A correlation in the Ising ferromagnet in a field on the triangle-centred kagome lattice

The infinite triangle-centred kagome lattice has sites A to E in each cell (x,y). The bonds are A–B, A–C(−1,0), A–E(0,−1), B–C, B–C(−1,0), B–D, B–E, B–E(0,−1), C–D, C–E, C–E(1,−1), D–E and their translates, where a bare letter means cell 0. Each site has a spin + or −, and δᵢⱼ is 1 for equal spins and 0 otherwise, while uᵢ is 1 for + and 0 for −. The Boltzmann weight has a factor (5/3)^δᵢⱼ for each bond and (4/3)^uᵢ for each site. Up to a shift of the energy's zero, that is H = −ΣJσᵢσⱼ − hΣσᵢ with βJ = 0.255 and βh = 0.144. Bound ⟨δᵢⱼ⟩ on sites B and E(0,−1), averaged over the lattice's symmetries, in any periodic Gibbs state.

Bounds are rounded outwards (lower ones down, upper ones up), and the gaps between them come from the printed numbers.

Averaging over lattice symmetries keeps a state Gibbs. In a Gibbs state any finite set of free sites has Boltzmann probabilities given its boundary (the Dobrushin–Lanford–Ruelle equations), but the boundary's distribution is unknown. So any quantity's average lies between its least and greatest conditional mean, and terms that average to zero by symmetry may be added to it first. The tables give these conditional means, with one boundary state for each distinct row of means, and in each ⟨X⟩ is the wanted average.

Let site 0 = B be free, with the boundary 1 = A, 2 = C, 3 = C(−1,0), 4 = D, 5 = E, 6 = E(0,−1). Take X = (δ₀₂ + δ₀₃ + δ₀₅ + δ₀₆)/4, Y = (δ₂₅ + δ₃₆)/2, V = (δ₀₁ + δ₀₄)/2 and W = (δ₁₃ + δ₁₆ + δ₂₄ + δ₄₅)/4. By symmetry ⟨X⟩ = ⟨Y⟩ and ⟨V⟩ = ⟨W⟩.
boundary | odds +:− | X | Y | V | W | X − (1/30)(X − Y) + (1/16)(V − W) | X + (3/10)(X − Y) + (9/10)(V − W)
++++++ | 62500:2187 | 0.96619 | 1 | 0.96619 | 1 | 0.965 | 0.92562
+++++− | 2500:243 | 0.706 | 1/2 | 0.911 | 3/4 | 0.709 | 0.913
++++−− | 100:27 | 1/2 | 0 | 100/127 | 1/2 | 0.501 | 0.909
+++−++ | 2500:243 | 0.9114 | 1 | 1/2 | 1/2 | 0.914 | 0.885
+++−+− | 100:27 | 327/508 | 1/2 | 1/2 | 1/4 | 0.655 | 0.912
+++−−+ | 100:27 | 327/508 | 1/2 | 1/2 | 3/4 | 0.623 | 0.462
+++−−− | 4:3 | 1/2 | 0 | 1/2 | 1/2 | 29/60 | 0.650
++−++− | 100:27 | 1/2 | 1 | 100/127 | 1/2 | 0.535 | 0.609
++−+−− | 4:3 | 13/28 | 1/2 | 4/7 | 1/4 | 0.486 | 0.743
++−−+− | 4:3 | 1/2 | 1 | 1/2 | 0 | 0.548 | 0.800
++−−−− | 12:25 | 87/148 | 1/2 | 1/2 | 1/4 | 0.601 | 0.839
+−+−−+ | 4:3 | 1/2 | 1 | 1/2 | 1 | 0.485 | −0.100
+−+−−− | 12:25 | 87/148 | 1/2 | 1/2 | 3/4 | 0.569 | 0.389
+−−+−− | 12:25 | 25/37 | 1 | 12/37 | 0 | 0.707 | 0.870
+−−−−− | 108:625 | 625/733 | 1 | 1/2 | 1/2 | 0.858 | 0.808
−++−++ | 100:27 | 100/127 | 1 | 27/127 | 0 | 0.808 | 0.915
−++−+− | 4:3 | 15/28 | 1/2 | 3/7 | 1/4 | 0.546 | 0.707
−++−−− | 12:25 | 1/2 | 0 | 25/37 | 1/2 | 0.494 | 0.808
−+−−+− | 12:25 | 1/2 | 1 | 25/37 | 1/2 | 0.528 | 0.508
−+−−−− | 108:625 | 0.6763 | 1/2 | 625/733 | 3/4 | 0.677 | 0.822
−−−−−− | 972:15625 | 0.9414 | 1 | 0.9414 | 1 | 0.940 | 0.871
X − (1/30)(X − Y) + (1/16)(V − W) is least at +++−−−, so ⟨X⟩ ≥ 29/60. X + (3/10)(X − Y) + (9/10)(V − W) is greatest at ++++++, so ⟨X⟩ ≤ 0.9257.

Let sites 0 = A, 1 = B and 2 = D be free, with the boundary 3 = C(−1,0), 4 = E(0,−1), 5 = C, 6 = E. Take X = (δ₁₃ + δ₁₄ + δ₁₅ + δ₁₆)/4, Y = u₁, V = (u₃ + u₄ + u₅ + u₆)/4 and W = (δ₃₄ + δ₅₆)/2. By symmetry ⟨Y⟩ = ⟨V⟩ and ⟨X⟩ = ⟨W⟩.
boundary | X | Y | V | W | X + (13/4)(Y − V) + (1/11)(X − W) | X + (7/12)(Y − V) + (9/14)(X − W)
++++ | 0.9483285 | 0.9483285 | 1 | 1 | 0.775699 | 0.885
+++− | 0.6708 | 0.8416 | 3/4 | 1/2 | 0.984 | 0.834
++−− | 1/2 | 0.599 | 1/2 | 1 | 0.776 | 0.236
+−+− | 1/2 | 0.606 | 1/2 | 0 | 0.890 | 0.883
+−−− | 0.599 | 0.302 | 1/4 | 1/2 | 0.777 | 0.693
−−−− | 0.89167 | 0.10833 | 0 | 1 | 1.234 | 0.88522
X + (13/4)(Y − V) + (1/11)(X − W) is least at ++++, so ⟨X⟩ ≥ 0.7756. X + (7/12)(Y − V) + (9/14)(X − W) is greatest at −−−−, so ⟨X⟩ ≤ 0.8853.

Using every such identity gives a linear program for the boundary states' probabilities. Each row below adds one set of free sites, which replaces any that it contains. Gaps are relative to |⟨δᵢⱼ⟩ − 1/2|, the distance from random states, which is 0.334 at the last row's midpoint.
region added | unknowns | ⟨δᵢⱼ⟩ ≥ | ⟨δᵢⱼ⟩ ≤ | gap | time
each single site | 28 | 0.769 | 0.885 | 35% | 0.01 s
A, B | 20 | 0.776 | 0.885 | 33% | <0.01 s
C(−1,0), B | 164 | 0.819 | 0.854 | 10% | 0.03 s
A, B, D | 151 | 0.819 | 0.854 | 10% | 0.02 s
C(−1,0), A, B | 79 | 0.819 | 0.854 | 10% | 0.02 s
A, B, C, A(1,0) | 119 | 0.819 | 0.854 | 10% | 0.05 s
A, B, C, D, A(1,0) | 20 | 0.819 | 0.854 | 10% | 0.01 s
A, B, C, E, A(1,0), A(0,1) | 52 | 0.826 | 0.854 | 8.4% | 0.04 s
A, B, C, D, E, A(1,0), A(0,1) | 16 | 0.826 | 0.854 | 8.4% | 0.02 s
A, B, C, D, E, A(1,0), A(0,1), B(0,1) | 256 | 0.8319 | 0.8368 | 1.5% | 1 s

In row 9, the range is [0.592, 0.893] from one region and its own symmetries alone, [0.826, 0.854] with identities between single sites and the same with those between pairs. The largest shifts, in total variation, that each neighbour alone can cause in a site's distribution sum to as much as 6×64/259 ≈ 1.48, so Dobrushin's criterion does not apply. With the weight (5/3)^(δᵢⱼ) changed to w^(δᵢⱼ), row 9 gives [0.576, 0.591] at w = 6/5, [0.631, 0.666] at w = 4/3, [0.730, 0.989] at w = 5/2 and [0.724, 1.000] at w = 4.